Several small T2′ blocks in place of one large one

Example 1: borinic acid with the three bonds at B each 32° out of plane, in 6-31G

Borinic acid (BH₃O, SMILES BO), with the three bonds at B each 32° out of plane. Its nuclei are fixed at these points, in Å:
B −0.44 −0.019 0.633
O 0.174 0.111 −0.535
H3 0.224 0.816 1.118
H4 0.215 −0.922 1.021
H5 0.37 −0.687 −1.028
We keep 12 electrons in 22 localized RHF/6-31G orbitals, and freeze 4 core electrons. Filled in Hartree–Fock: 1 = σ(B–O), 2 = π(B–O), 3 = σ(B–H3), 4 = σ(B–H4), 5 = sp(O), 6 = σ(O–H5). Empty: 7 = σ*(B–O), 8 = π*(B–O), 9 = σ*(B–H3), 10 = σ*(B–H4), 11 = σ*(O–H5). Outer (empty, and beyond the valence shells): 12–15 = s, px, py, pz on B; 16–19 = s, px, py, pz on O; 20 = s on H3; 21 = s on H4; 22 = s on H5.

H is the Hamiltonian in these orbitals, defined by its integrals rounded to doubles, and E₀ is its lowest singlet energy, in this finite basis and not the continuum. Energies are in millihartree, measured from the Hartree–Fock energy, rounded to −101.13822 hartree. Hartree–Fock means the solution that our iterations reach, which need not be the lowest. Bounds are proved, rounding errors included, and other numbers are only computed. The bounds are rounded outwards, and the windows between them come from the printed numbers. A solve can stop short of its optimum, usually by under 0.1 millihartree, so two solves of the same program can differ slightly.

A lower bound L comes from a semidefinite program that writes H − L as a sum of squares, plus terms that vanish at this electron number and spin. The P, Q and G conditions supply the squares O†O in which O is a sum of terms a_p a_q (P), of terms a†_p a†_q (Q), or of terms a†_p a_q and a constant (G). The T2′ condition supplies (C + u)†(C + u) + (C + v)(C + v)†, whose three-body parts cancel. Here C is a sum of cubic terms a†_p a_q a_r, and u and v are sums of single annihilators. We use the doublet part of T2′, in which C has spin ½ and is a sum of terms E_pq a_r, where E_pq = a†_p↑ a_q↑ + a†_p↓ a_q↓. The dual program minimizes the energy over one- and two-electron density matrices that give the vanishing terms a zero mean and no allowed square a negative one. No real state need have these relaxed density matrices. A square's mean is a quadratic form in its coefficients, so each condition says that this form's matrix has no negative eigenvalue. To write it, we normal-order the terms with respect to Hartree–Fock, and count distinct products of spin-orbital operators as orthonormal.

An upper bound comes from a trial state, for which we try two or more choices of orbitals and starting point, suggested by a rough solve with T2′, and keep the most promising. Apart from the bound, we compute the state's second-order perturbation correction, from a random sample of its terms if there are too many to sum.

A selected-CI trial state of about 1 million determinants in localized orbitals gives E₀ ≤ −213.0, and second-order perturbation theory would lower its energy by 0.76. P, Q and G give E₀ ≥ −260.4, so the window between the bounds is 47.4 wide.

The whole T2′ matrix has rows for 22³ = 10648 index triples pqr. It gives E₀ ≥ −215.3, a window of 2.3. Diagonalizing a matrix costs the cube of its size, so it can be cheaper to impose positivity on several smaller blocks of it, which may overlap. Each C then holds the triples of one block, with u and v ranging over all orbitals. We count the cost as the sum of the cubes of the blocks' sizes, relative to 10648³. Some blocks are built from these groups of orbitals. A group's change in occupation is the sum of |occupation − Hartree–Fock occupation| over its orbitals.
group | orbitals | change in occupation in the trial state
σ(B–O) | 1, 7 | 0.044
π(B–O) | 2, 8 | 0.125
B–H bonds | 3, 4, 9, 10 | 0.134
sp(O) | 5 | 0.020
σ(O–H5) | 6, 11 | 0.054
outer(heavy atoms) | 12–19 | 0.044
outer(H) | 20–22 | 0.009

We first compare some ways to form the blocks. For each block we give its number of triples, and its lowest eigenvalue at the relaxed density matrices of P, Q and G. Eigenvalues are in thousandths. A negative eigenvalue is a violation, and any above −0.05 is shown as 0. In a pattern such as o†oe, the letters say whether p, q and r are occupied (o) or empty (e) in Hartree–Fock, with q and r in either order, and ∗ is any orbital.

(a) One block for each group, holding the triples with at least two indices in that group.
σ(B–O): 248, −1.2; π(B–O): 248, −0.6; B–H bonds: 928, −6.8; sp(O): 64, 0; σ(O–H5): 248, −2.4; outer(heavy atoms): 3200, −0.8; outer(H): 540, 0.
The cost is 0.028, and E₀ ≥ −257.7, a window of 44.7.

(b) One block for each group, holding the triples with p and at least one of q and r in that group.
σ(B–O): 168, −1.0; π(B–O): 168, 0; B–H bonds: 640, −4.7; sp(O): 43, 0; σ(O–H5): 168, −2.2; outer(heavy atoms): 2304, −0.5; outer(H): 369, 0.
The cost is 0.010, and E₀ ≥ −259.2, a window of 46.2.

(c) One block for each group, holding the triples with both q and r in that group.
σ(B–O): 88, 0; π(B–O): 88, 0; B–H bonds: 352, −3.1; sp(O): 22, 0; σ(O–H5): 88, −1.8; outer(heavy atoms): 1408, 0; outer(H): 198, 0.
The cost is 0.0024, and E₀ ≥ −259.7, a window of 46.7.

(d) One block for each pattern of occupied and empty orbitals.
o†oo: 216, −1.9; o†oe: 1152, −5.2; o†ee: 1536, −13.5; e†oo: 576, −10.0; e†oe: 3072, −6.4; e†ee: 4096, −3.1.
The cost is 0.085, and E₀ ≥ −239.4, a window of 26.4.

(e) One block for each number of occupied orbitals among q and r.
∗†oo: 792, −10.9; ∗†oe: 4224, −7.8; ∗†ee: 5632, −14.8.
The cost is 0.21, and E₀ ≥ −230.8, a window of 17.8.

(f) One block for occupied p and one for empty p.
o†∗∗: 2904, −22.2; e†∗∗: 7744, −15.3.
The cost is 0.40, and E₀ ≥ −223.8, a window of 10.8.

Of those with at least four blocks and a cost under 0.2, (d) is the best, so we start from it and merge blocks. Each round tries several pairs, and keeps the merger that gains most. The tables give the merged block's lowest and fifth-lowest eigenvalues, at the relaxed density matrices before the merger. A round's candidates are the mergers that keep the cost under 0.8. If there are more than ten, we find the five lowest eigenvalues for each, and try the seven with the lowest sum and three others at random. We stop once we have 96% of the whole matrix's gain, or when a round has fewer than two candidates.

Round 1, with the blocks B1 = o†oo, B2 = o†oe, B3 = o†ee, B4 = e†oo, B5 = e†oe and B6 = e†ee. We try 10 of the 15 candidates.
merger | triples | lowest eigenvalue | fifth
B1+B3 | 1752 | −8.2 | −2.6
B1+B4 | 792 | −3.2 | −1.0
B2+B3 | 2688 | −6.9 | −4.0
B2+B4 | 1728 | −5.3 | −1.6
B2+B5 | 4224 | −4.3 | −2.9
B2+B6 | 5248 | −2.8 | −1.9
B3+B4 | 2112 | −0.4 | −0.1
B3+B5 | 4608 | −5.6 | −2.1
B3+B6 | 5632 | −5.6 | −2.2
B4+B5 | 3648 | −5.6 | −2.8
Gains (here and below, from the unrounded bounds), largest first: B4+B5 7.7, B3+B5 6.1, B2+B4 4.7, B2+B5 4.1, B2+B3 3.6, B3+B6 3.6, B1+B4 2.8, B1+B3 2.2, B2+B6 1.9, B3+B4 0.42.
With B4+B5 the cost is 0.10, and E₀ ≥ −231.7, a window of 18.7.

Round 2, with the blocks B1 = o†oo, B2 = o†oe, B3 = o†ee, B4 = e†oo + e†oe and B5 = e†ee.
merger | triples | lowest eigenvalue | fifth
B1+B2 | 1368 | −3.6 | −1.5
B1+B3 | 1752 | −7.5 | −1.9
B1+B4 | 3864 | −4.3 | −3.3
B1+B5 | 4312 | −1.1 | −0.2
B2+B3 | 2688 | −6.6 | −4.0
B2+B4 | 4800 | −6.8 | −3.2
B2+B5 | 5248 | −2.7 | −1.5
B3+B4 | 5184 | −5.1 | −2.3
B3+B5 | 5632 | −2.8 | −0.3
B4+B5 | 7744 | −4.2 | −2.4
Gains, largest first: B2+B4 6.5, B1+B4 6.1, B3+B4 5.8, B4+B5 4.3, B2+B3 4.0, B1+B3 1.8, B2+B5 1.2, B3+B5 1.0, B1+B2 0.35, B1+B5 0.09.
With B2+B4 the cost is 0.15, and E₀ ≥ −225.2, a window of 12.2.

Round 3, with the blocks B1 = o†oo, B2 = o†oe + e†oo + e†oe, B3 = o†ee and B4 = e†ee.
merger | triples | lowest eigenvalue | fifth
B1+B2 | 5016 | −2.7 | −1.7
B1+B3 | 1752 | −2.5 | −0.6
B1+B4 | 4312 | −0.1 | 0
B2+B3 | 6336 | −3.4 | −1.0
B2+B4 | 8896 | −4.5 | −1.5
B3+B4 | 5632 | −1.8 | −0.2
Gains, largest first: B2+B3 4.4, B1+B2 4.0, B2+B4 3.8, B3+B4 0.72, B1+B3 0.51, B1+B4 0.00.
With B2+B3 the cost is 0.27, and E₀ ≥ −220.9, a window of 7.9.

Round 4, with the blocks B1 = o†oo, B2 = o†oe + o†ee + e†oo + e†oe and B3 = e†ee.
merger | triples | lowest eigenvalue | fifth
B1+B2 | 6552 | −3.5 | −1.6
B1+B3 | 4312 | 0 | 0
Gains, largest first: B1+B2 3.8, B1+B3 0.00.
With B1+B2 the cost is 0.29, and E₀ ≥ −217.1, a window of 4.1.

Leaving aside the mergers that we didn't keep, the choices that nothing as cheap beats are, in order of cost, (c), (b), (a), (d), round 1, round 2, round 3, round 4 and the whole matrix, whose cost is 1.

Example 2: nitroxyl with its N–O bond stretched to 1.35 Å, in 6-31G

The definitions and methods carry over from above, with every symbol now referring to this example.

Nitroxyl (HNO, SMILES N=O), with its N–O bond stretched from 1.20 to 1.35 Å. Its nuclei are fixed at these points, in Å:
N 0.169 0.63 0
O −0.057 −0.701 0
H −0.731 1.194 0
We keep 12 electrons in 18 localized RHF/6-31G orbitals, and freeze 4 core electrons. Filled in Hartree–Fock: 1 = sp(N), 2 = σ(N–O), 3 = πz(N–O), 4 = σ(N–H), 5 = s(O), 6 = p(O). Empty: 7 = σ*(N–O), 8 = πz*(N–O), 9 = σ*(N–H). Outer (empty, and beyond the valence shells): 10–13 = s, px, py, pz on N; 14–17 = s, px, py, pz on O; 18 = s on H.

Energies are in millihartree, measured from the Hartree–Fock energy, rounded to −129.68302 hartree.

A selected-CI trial state of about 1.9 million determinants in localized orbitals gives E₀ ≤ −286.7, and second-order perturbation theory would lower its energy by 0.07. P, Q and G give E₀ ≥ −349.4, so the window between the bounds is 62.7 wide.

The whole T2′ matrix has rows for 18³ = 5832 index triples pqr. It gives E₀ ≥ −289.4, a window of 2.7. We count the cost as the sum of the cubes of the blocks' sizes, relative to 5832³. Some blocks are built from these groups of orbitals.
group | orbitals | change in occupation in the trial state
sp(N) | 1 | 0.035
σ(N–O) | 2, 7 | 0.105
πz(N–O) | 3, 8 | 0.323
σ(N–H) | 4, 9 | 0.067
filled(O) | 5, 6 | 0.044
outer(heavy atoms) | 10–17 | 0.066
outer(H) | 18 | 0.002

(a) One block for each group, holding the triples with p in that group.
sp(N): 324, −4.1; σ(N–O): 648, −9.1; πz(N–O): 648, −8.5; σ(N–H): 648, −7.0; filled(O): 648, −3.5; outer(heavy atoms): 2592, −3.0; outer(H): 324, −0.3.
The cost is 0.094, and E₀ ≥ −341.1, a window of 54.4.

(b) One block for each group, holding the triples with at least two indices in that group.
sp(N): 52, 0; σ(N–O): 200, −3.0; πz(N–O): 200, −5.4; σ(N–H): 200, −4.2; filled(O): 200, −0.5; outer(heavy atoms): 2432, −2.7; outer(H): 52, 0.
The cost is 0.073, and E₀ ≥ −347.1, a window of 60.4.

(c) One block for each group, holding the triples with p and at least one of q and r in that group.
sp(N): 35, 0; σ(N–O): 136, −2.5; πz(N–O): 136, −2.2; σ(N–H): 136, −3.7; filled(O): 136, 0; outer(heavy atoms): 1792, −1.9; outer(H): 35, 0.
The cost is 0.029, and E₀ ≥ −348.6, a window of 61.9.

(d) One block for each group, holding the triples with both q and r in that group.
sp(N): 18, 0; σ(N–O): 72, −0.5; πz(N–O): 72, −3.9; σ(N–H): 72, −2.0; filled(O): 72, 0; outer(heavy atoms): 1152, 0; outer(H): 18, 0.
The cost is 0.0077, and E₀ ≥ −349.2, a window of 62.5.

(e) One block for each number of occupied orbitals among q and r.
∗†oo: 648, −13.8; ∗†oe: 2592, −12.0; ∗†ee: 2592, −16.4.
The cost is 0.18, and E₀ ≥ −317.8, a window of 31.1.

(f) One block for occupied p and one for empty p.
o†∗∗: 1944, −24.9; e†∗∗: 3888, −18.9.
The cost is 0.33, and E₀ ≥ −304.5, a window of 17.8.

Of those with at least four blocks and a cost under 0.2, (a) is the best, so we start from it and merge blocks.

Round 1, with the blocks B1 = sp(N), B2 = σ(N–O), B3 = πz(N–O), B4 = σ(N–H), B5 = filled(O), B6 = outer(heavy atoms) and B7 = outer(H). We try 10 of the 21 candidates.
merger | triples | lowest eigenvalue | fifth
B1+B4 | 972 | −6.0 | −3.1
B1+B5 | 972 | −6.9 | −2.1
B2+B3 | 1296 | −4.8 | −3.2
B3+B4 | 1296 | −5.4 | −2.8
B3+B5 | 1296 | −6.5 | −2.6
B3+B6 | 3240 | −4.8 | −3.0
B4+B5 | 1296 | −5.1 | −2.7
B4+B6 | 3240 | −3.2 | −2.2
B4+B7 | 972 | −0.8 | −0.5
B6+B7 | 2916 | −0.4 | −0.3
Gains (here and below, from the unrounded bounds), largest first: B3+B6 8.7, B4+B6 5.9, B2+B3 3.8, B3+B5 3.6, B3+B4 3.5, B1+B4 3.0, B4+B5 2.8, B1+B5 1.0, B4+B7 0.55, B6+B7 0.28.
With B3+B6 the cost is 0.18, and E₀ ≥ −332.3, a window of 45.6.

Round 2, with the blocks B1 = sp(N), B2 = σ(N–O), B3 = πz(N–O) + outer(heavy atoms), B4 = σ(N–H), B5 = filled(O) and B6 = outer(H). We try 10 of the 15 candidates.
merger | triples | lowest eigenvalue | fifth
B1+B3 | 3564 | −5.7 | −2.0
B1+B4 | 972 | −5.8 | −2.6
B1+B6 | 648 | −0.2 | 0
B2+B3 | 3888 | −7.5 | −3.1
B2+B4 | 1296 | −3.6 | −1.8
B3+B4 | 3888 | −5.5 | −3.1
B3+B5 | 3888 | −5.8 | −3.1
B3+B6 | 3564 | −0.8 | −0.3
B4+B5 | 1296 | −4.7 | −1.8
B5+B6 | 972 | −0.6 | 0
Gains, largest first: B2+B3 14.2, B3+B4 10.4, B3+B5 9.4, B1+B3 5.6, B2+B4 2.9, B1+B4 2.5, B4+B5 2.2, B3+B6 0.86, B5+B6 0.11, B1+B6 0.02.
With B2+B3 the cost is 0.30, and E₀ ≥ −318.1, a window of 31.4.

Round 3, with the blocks B1 = sp(N), B2 = σ(N–O) + πz(N–O) + outer(heavy atoms), B3 = σ(N–H), B4 = filled(O) and B5 = outer(H).
merger | triples | lowest eigenvalue | fifth
B1+B2 | 4212 | −5.4 | −2.3
B1+B3 | 972 | −5.0 | −1.6
B1+B4 | 972 | −4.1 | −0.4
B1+B5 | 648 | −0.2 | 0
B2+B3 | 4536 | −8.3 | −3.5
B2+B4 | 4536 | −5.4 | −3.4
B2+B5 | 4212 | −1.2 | −0.5
B3+B4 | 1296 | −4.2 | −1.4
B3+B5 | 972 | −0.7 | −0.3
B4+B5 | 972 | −0.5 | 0
Gains, largest first: B2+B3 14.9, B2+B4 11.8, B1+B2 6.9, B1+B3 1.8, B3+B4 1.5, B2+B5 1.3, B1+B4 0.53, B3+B5 0.34, B4+B5 0.08, B1+B5 0.01.
With B2+B3 the cost is 0.47, and E₀ ≥ −303.2, a window of 16.5.

Round 4, with the blocks B1 = sp(N), B2 = σ(N–O) + πz(N–O) + σ(N–H) + outer(heavy atoms), B3 = filled(O) and B4 = outer(H).
merger | triples | lowest eigenvalue | fifth
B1+B2 | 4860 | −4.0 | −2.1
B1+B3 | 972 | −1.7 | 0
B1+B4 | 648 | 0 | 0
B2+B3 | 5184 | −4.6 | −2.5
B2+B4 | 4860 | −1.1 | −0.5
B3+B4 | 972 | −0.5 | 0
Gains, largest first: B2+B3 9.1, B1+B2 6.8, B2+B4 1.8, B1+B3 0.22, B3+B4 0.06, B1+B4 0.00.
With B2+B3 the cost is 0.70, and E₀ ≥ −294.1, a window of 7.4.

Leaving aside the mergers that we didn't keep, the choices that nothing as cheap beats are, in order of cost, (d), (c), (b), (a), (e), (f), round 3, round 4 and the whole matrix, whose cost is 1.

Example 3: diphosphene with its H3–P1–P2–H4 dihedral at 100°, in 6-31G

The definitions and methods carry over from above, with every symbol now referring to this example.

Diphosphene (H₂P₂, SMILES P=P, with its heavy atoms numbered from the left), turned about its P1–P2 bond so that the dihedral H3–P1–P2–H4 is 100° (from 180°). Its nuclei are fixed at these points, in Å:
P1 0.105 −1.002 −0.056
P2 −0.105 1.002 −0.056
H3 −0.948 −1.231 0.843
H4 0.948 1.231 0.843
We keep 12 electrons in 20 localized RHF/6-31G orbitals, and freeze 20 core electrons. Filled in Hartree–Fock: 1 = sp(P1), 2 = σ(P1–P2), 3 = π(P1–P2), 4 = σ(P1–H3), 5 = sp(P2), 6 = σ(P2–H4). Empty: 7 = σ*(P1–P2), 8 = π*(P1–P2), 9 = σ*(P1–H3), 10 = σ*(P2–H4). Outer (empty, and beyond the valence shells): 11–14 = s, px, py, pz on P1; 15–18 = s, px, py, pz on P2; 19 = s on H3; 20 = s on H4.

Energies are in millihartree, measured from the Hartree–Fock energy, rounded to −682.39411 hartree.

A selected-CI trial state of about 1 million determinants in natural orbitals gives E₀ ≤ −175.0, and second-order perturbation theory would lower its energy by 0.56. P, Q and G give E₀ ≥ −231.5, so the window between the bounds is 56.5 wide.

The whole T2′ matrix has rows for 20³ = 8000 index triples pqr. It gives E₀ ≥ −178.1, a window of 3.1. We count the cost as the sum of the cubes of the blocks' sizes, relative to 8000³. Some blocks are built from these groups of orbitals.
group | orbitals | change in occupation in the trial state
sp(P1) | 1 | 0.057
σ(P1–P2) | 2, 7 | 0.075
π(P1–P2) | 3, 8 | 0.986
P–H bonds | 4, 6, 9, 10 | 0.247
sp(P2) | 5 | 0.058
outer(heavy atoms) | 11–18 | 0.048
outer(H) | 19, 20 | 0.006

(a) One block for each group, holding the triples with p in that group.
sp(P1): 400, −3.5; σ(P1–P2): 800, −10.6; π(P1–P2): 800, −9.3; P–H bonds: 1600, −10.6; sp(P2): 400, −3.5; outer(heavy atoms): 3200, −3.0; outer(H): 800, −0.2.
The cost is 0.075, and E₀ ≥ −221.3, a window of 46.3.

(b) One block for each group, holding the triples with q or r in that group.
sp(P1): 780, −7.9; σ(P1–P2): 1520, −18.4; π(P1–P2): 1520, −24.0; P–H bonds: 2880, −21.0; sp(P2): 780, −7.9; outer(heavy atoms): 5120, −7.5; outer(H): 1520, −0.5.
The cost is 0.33, and E₀ ≥ −202.7, a window of 27.7.

(c) One block for each group, holding the triples with any index in that group.
sp(P1): 1141, −19.3; σ(P1–P2): 2168, −21.4; π(P1–P2): 2168, −28.7; P–H bonds: 3904, −24.1; sp(P2): 1141, −19.3; outer(heavy atoms): 6272, −9.4; outer(H): 2168, −1.6.
The cost is 0.66, and E₀ ≥ −194.4, a window of 19.4.

(d) One block for each group, holding the triples with at least two indices in that group.
sp(P1): 58, 0; σ(P1–P2): 224, −3.2; π(P1–P2): 224, −0.8; P–H bonds: 832, −8.0; sp(P2): 58, 0; outer(heavy atoms): 2816, −1.7; outer(H): 224, 0.
The cost is 0.045, and E₀ ≥ −229.1, a window of 54.1.

(e) One block for each group, holding the triples with both q and r in that group.
sp(P1): 20, 0; σ(P1–P2): 80, 0; π(P1–P2): 80, 0; P–H bonds: 320, −3.2; sp(P2): 20, 0; outer(heavy atoms): 1280, 0; outer(H): 80, 0.
The cost is 0.0042, and E₀ ≥ −231.2, a window of 56.2.

(f) One block for each group, holding the triples with one of q and r in that group and the other occupied.
sp(P1): 220, −1.3; σ(P1–P2): 460, −13.1; π(P1–P2): 460, −10.4; P–H bonds: 880, −13.7; sp(P2): 220, −1.3; outer(heavy atoms): 1920, −2.1; outer(H): 480, 0.
The cost is 0.016, and E₀ ≥ −221.3, a window of 46.3.

(g) One block for each pattern of occupied and empty orbitals.
o†oo: 216, −3.8; o†oe: 1008, −10.5; o†ee: 1176, −15.2; e†oo: 504, −15.9; e†oe: 2352, −9.0; e†ee: 2744, −2.9.
The cost is 0.071, and E₀ ≥ −217.2, a window of 42.2.

Of those with at least four blocks and a cost under 0.2, (g) is the best, so we start from it and merge blocks.

Round 1, with the blocks B1 = o†oo, B2 = o†oe, B3 = o†ee, B4 = e†oo, B5 = e†oe and B6 = e†ee. We try 10 of the 15 candidates.
merger | triples | lowest eigenvalue | fifth
B1+B2 | 1224 | −12.8 | −7.8
B1+B3 | 1392 | −13.7 | −6.4
B1+B4 | 720 | −10.1 | −2.0
B1+B5 | 2568 | −6.9 | −4.9
B1+B6 | 2960 | −6.6 | −3.3
B2+B3 | 2184 | −18.2 | −8.4
B2+B4 | 1512 | −9.1 | −4.4
B2+B5 | 3360 | −11.5 | −7.8
B3+B5 | 3528 | −11.1 | −4.0
B4+B5 | 2856 | −11.8 | −4.2
Gains (here and below, from the unrounded bounds), largest first: B4+B5 10.1, B2+B5 9.8, B2+B3 8.8, B3+B5 7.6, B2+B4 5.4, B1+B4 4.8, B1+B3 4.2, B1+B5 3.9, B1+B2 3.2, B1+B6 1.6.
With B4+B5 the cost is 0.091, and E₀ ≥ −207.0, a window of 32.0.

Round 2, with the blocks B1 = o†oo, B2 = o†oe, B3 = o†ee, B4 = e†oo + e†oe and B5 = e†ee.
merger | triples | lowest eigenvalue | fifth
B1+B2 | 1224 | −12.0 | −6.8
B1+B3 | 1392 | −12.0 | −5.4
B1+B4 | 3072 | −10.2 | −5.9
B1+B5 | 2960 | −4.1 | −1.0
B2+B3 | 2184 | −16.6 | −7.8
B2+B4 | 3864 | −12.7 | −7.4
B2+B5 | 3752 | −5.4 | −3.0
B3+B4 | 4032 | −10.6 | −3.9
B3+B5 | 3920 | −2.8 | −0.1
B4+B5 | 5600 | −11.9 | −3.6
Gains, largest first: B2+B4 12.2, B1+B4 11.5, B2+B3 8.5, B3+B4 6.9, B4+B5 6.5, B1+B3 3.3, B1+B2 3.2, B2+B5 2.1, B3+B5 1.2, B1+B5 0.74.
With B2+B4 the cost is 0.16, and E₀ ≥ −194.9, a window of 19.9.

Round 3, with the blocks B1 = o†oo, B2 = o†oe + e†oo + e†oe, B3 = o†ee and B4 = e†ee.
merger | triples | lowest eigenvalue | fifth
B1+B2 | 4080 | −7.6 | −4.7
B1+B3 | 1392 | −5.4 | −2.5
B1+B4 | 2960 | −0.4 | −0.1
B2+B3 | 5040 | −8.8 | −2.8
B2+B4 | 6608 | −7.6 | −3.0
B3+B4 | 3920 | −1.9 | 0
Gains, largest first: B1+B2 7.7, B2+B3 7.0, B2+B4 4.6, B1+B3 1.3, B3+B4 0.96, B1+B4 0.03.
With B1+B2 the cost is 0.18, and E₀ ≥ −187.1, a window of 12.1.

Round 4, with the blocks B1 = o†oo + o†oe + e†oo + e†oe, B2 = o†ee and B3 = e†ee.
merger | triples | lowest eigenvalue | fifth
B1+B2 | 5256 | −6.7 | −2.6
B1+B3 | 6824 | −6.6 | −2.3
B2+B3 | 3920 | −1.3 | 0
Gains, largest first: B1+B2 5.6, B1+B3 3.2, B2+B3 0.83.
With B1+B2 the cost is 0.32, and E₀ ≥ −181.5, a window of 6.5.

Leaving aside the mergers that we didn't keep, the choices that nothing as cheap beats are, in order of cost, (e), (f), (g), round 1, round 2, round 3, round 4 and the whole matrix, whose cost is 1.